Temple–Kato bounds from the top down for a well between two plateaus

(a) A particle on the line has H = −d²/dx² + V with V = 12 tanh⁴x + 4 tanh²x − 2 tanh x (ħ²/2m = 1). E₀ < E₁ < … are its levels. Starting from a crude lower bound on E₂, enclose E₁ and then E₀.
(b) As in (a), with V = 60 tanh⁴x + 4 tanh²x − 2 tanh x.

Bounds are rounded outwards (lower ones down, upper ones up), and energy variances are rounded up. Gaps and percentages come from the rounded numbers as printed.

(a) Put t = tanh x ∈ (−1, 1), so that t′ = 1 − t² and V = 12t⁴ + 4t² − 2t, which tends to 18 on the left and 14 on the right.

Let E₂ mean the edge of the continuum if there is no third level. The Rosen–Morse potential V₀ = 20t² − 2t has levels eₙ = 20 − (4 − n)² − 1/(4 − n)² while 4 − n > 1, and a continuum from 18. Since
  V − V₀ + 16/3 = 12t⁴ − 16t² + 16/3 = 12(t² − 2/3)² ≥ 0
min–max gives E₂ ≥ 63/4 − 16/3 = 125/12 > 31/3.

Write η for a state's mean energy and σ² for its variance. For χ = (t − 1/6)φ with φ = e^(x/2) (sech x)^(5/2), (H − 7)χ = (12t⁵ − 2t⁴ − 47t³/4 + 55t²/24 + 13t/6 − 5/24)φ. Averaging over the normalized φ², (n + 5)⟨tⁿ⁺¹⟩ = n⟨tⁿ⁻¹⟩ + ⟨tⁿ⟩, so ⟨t⟩ = 1/5, ⟨t²⟩ = 1/5, ⟨t³⟩ = 3/35, ⟨t⁴⟩ = 3/35, ⟨t⁵⟩ = 1/21, ⟨t⁶⟩ = 1/21, ⟨t⁷⟩ = 1/33, ⟨t⁸⟩ = 1/33, ⟨t⁹⟩ = 3/143 and ⟨t¹⁰⟩ = 3/143. Then
  ‖χ‖² = ⟨t² − t/3 + 1/36⟩ = 1/5 − 1/15 + 1/36 = 29/180
  (χ, (H − 7)χ) = ⟨12t⁶ − 4t⁵ − 137t⁴/12 + 17t³/4 + 257t²/144 − 41t/72 + 5/144⟩ = 4/7 − 4/21 − 137/140 + 51/140 + 257/720 − 41/360 + 5/144 = 2/45
  ‖(H − 7)χ‖² = ⟨144t¹⁰ − 48t⁹ − 278t⁸ + 102t⁷ + 8683t⁶/48 − 3241t⁵/48 − 25823t⁴/576 + 2135t³/144 + 359t²/96 − 65t/72 + 25/576⟩ = 432/143 − 144/143 − 278/33 + 34/11 + 8683/1008 − 463/144 − 3689/960 + 61/48 + 359/480 − 13/72 + 25/576 = 42649/360360
so η₁ = 7 + (2/45)/(29/180) = 211/29 and σ₁² = (42649/360360)/(29/180) − (8/29)² < 0.659. As (H − E₁)(H − 31/3) ≥ 0, E₁ ≥ 211/29 − 0.659/(31/3 − 211/29) > 7.060.

Now E₁ ≥ 7 serves in Temple's inequality for the lowest level. For ψ = φ = e^(x/4) sech³x, (H − 47/16)ψ = (12t⁴ − 8t² − t/2)φ. Averaging over the normalized φ², (n + 6)⟨tⁿ⁺¹⟩ = n⟨tⁿ⁻¹⟩ + (1/2)⟨tⁿ⟩, so ⟨t⟩ = 1/12, ⟨t²⟩ = 25/168, ⟨t³⟩ = 27/896, ⟨t⁴⟩ = 827/16128, ⟨t⁵⟩ = 943/64512, ⟨t⁶⟩ = 1031/43008 and ⟨t⁸⟩ = 3901/294912. Then
  (ψ, (H − 47/16)ψ) = ⟨12t⁴ − 8t² − t/2⟩ = 827/1344 − 25/21 − 1/24 = −829/1344
  ‖(H − 47/16)ψ‖² = ⟨144t⁸ − 192t⁶ − 12t⁵ + 64t⁴ + 8t³ + t²/4⟩ = 3901/2048 − 1031/224 − 943/5376 + 827/252 + 27/112 + 25/672 = 88603/129024
so η = 47/16 − 829/1344 = 3119/1344 and σ² = 88603/129024 − (829/1344)² < 0.307. Thus E₀ ≥ 3119/1344 − 0.307/(7 − 3119/1344) > 2.255.

Since E₀ ≤ 3119/1344, also (H − 3119/1344)(H − E₁) ≥ 0, and χ gives Kato's E₁ ≤ 211/29 + 0.659/(211/29 − 3119/1344) < 7.409.

So 2.255 ≤ E₀ ≤ 2.321, a gap of 2.6% of the zero-point energy (2.52). Numerically (uncertified) E₀ ≈ 2.2970. On the same scale the lower bound misses it by 1.7%, and the upper by 0.95%. The interval 7.060 ≤ E₁ ≤ 7.409, around the numerical 7.2214, is 7.1% of the numerical spacing.

(b) Put t = tanh x ∈ (−1, 1), so that t′ = 1 − t² and V = 60t⁴ + 4t² − 2t, which tends to 66 on the left and 62 on the right.

The Rosen–Morse potential V₀ = 42t² − 2t has levels eₙ = 42 − (6 − n)² − 1/(6 − n)² while 6 − n > 1, and a continuum from 40. Since
  V − V₀ + 361/60 = 60t⁴ − 38t² + 361/60 = 60(t² − 19/60)² ≥ 0
min–max gives E₂ ≥ 415/16 − 361/60 = 4781/240 > 39/2.

For χ = tφ with φ = (sech x)^(9/2), (H − 13)χ = (60t⁵ − 127t³/4 − 2t² + 5t/2)φ. Averaging over the normalized φ², (n + 9)⟨tⁿ⁺¹⟩ = n⟨tⁿ⁻¹⟩, so ⟨t²⟩ = 1/10, ⟨t³⟩ = 0, ⟨t⁴⟩ = 1/40, ⟨t⁵⟩ = 0, ⟨t⁶⟩ = 1/112, ⟨t⁷⟩ = 0, ⟨t⁸⟩ = 1/256 and ⟨t¹⁰⟩ = 1/512. Then
  ‖χ‖² = ⟨t²⟩ = 1/10
  (χ, (H − 13)χ) = ⟨60t⁶ − 127t⁴/4 − 2t³ + 5t²/2⟩ = 15/28 − 127/160 + 1/4 = −9/1120
  ‖(H − 13)χ‖² = ⟨3600t¹⁰ − 3810t⁸ − 240t⁷ + 20929t⁶/16 + 127t⁵ − 619t⁴/4 − 10t³ + 25t²/4⟩ = 225/32 − 1905/128 + 20929/1792 − 619/160 + 5/8 = 5231/8960
so η₁ = 13 + (−9/1120)/(1/10) = 1447/112 and σ₁² = (5231/8960)/(1/10) − (9/112)² < 5.84. As (H − E₁)(H − 39/2) ≥ 0, E₁ ≥ 1447/112 − 5.84/(39/2 − 1447/112) > 12.032.

Now E₁ ≥ 12 serves in Temple's inequality for the lowest level. For ψ = φ = sech⁵x, (H − 5)ψ = (60t⁴ − 26t² − 2t)φ. Averaging over the normalized φ², (n + 10)⟨tⁿ⁺¹⟩ = n⟨tⁿ⁻¹⟩, so ⟨t⟩ = 0, ⟨t²⟩ = 1/11, ⟨t³⟩ = 0, ⟨t⁴⟩ = 3/143, ⟨t⁵⟩ = 0, ⟨t⁶⟩ = 1/143 and ⟨t⁸⟩ = 7/2431. Then
  (ψ, (H − 5)ψ) = ⟨60t⁴ − 26t² − 2t⟩ = 180/143 − 26/11 = −158/143
  ‖(H − 5)ψ‖² = ⟨3600t⁸ − 3120t⁶ − 240t⁵ + 676t⁴ + 104t³ + 4t²⟩ = 25200/2431 − 240/11 + 156/11 + 4/11 = 7520/2431
so η = 5 − 158/143 = 557/143 and σ² = 7520/2431 − (158/143)² < 1.88. Thus E₀ ≥ 557/143 − 1.88/(12 − 557/143) > 3.663.

Since E₀ ≤ 557/143, also (H − 557/143)(H − E₁) ≥ 0, and χ gives Kato's E₁ ≤ 1447/112 + 5.84/(1447/112 − 557/143) < 13.567.

So 3.663 ≤ E₀ ≤ 3.896, a gap of 5.8% of the zero-point energy (3.99). Numerically (uncertified) E₀ ≈ 3.8139. On the same scale the lower bound misses it by 3.8%, and the upper by 2.1%. The interval 12.032 ≤ E₁ ≤ 13.567, around the numerical 12.7462, is 17% of the numerical spacing.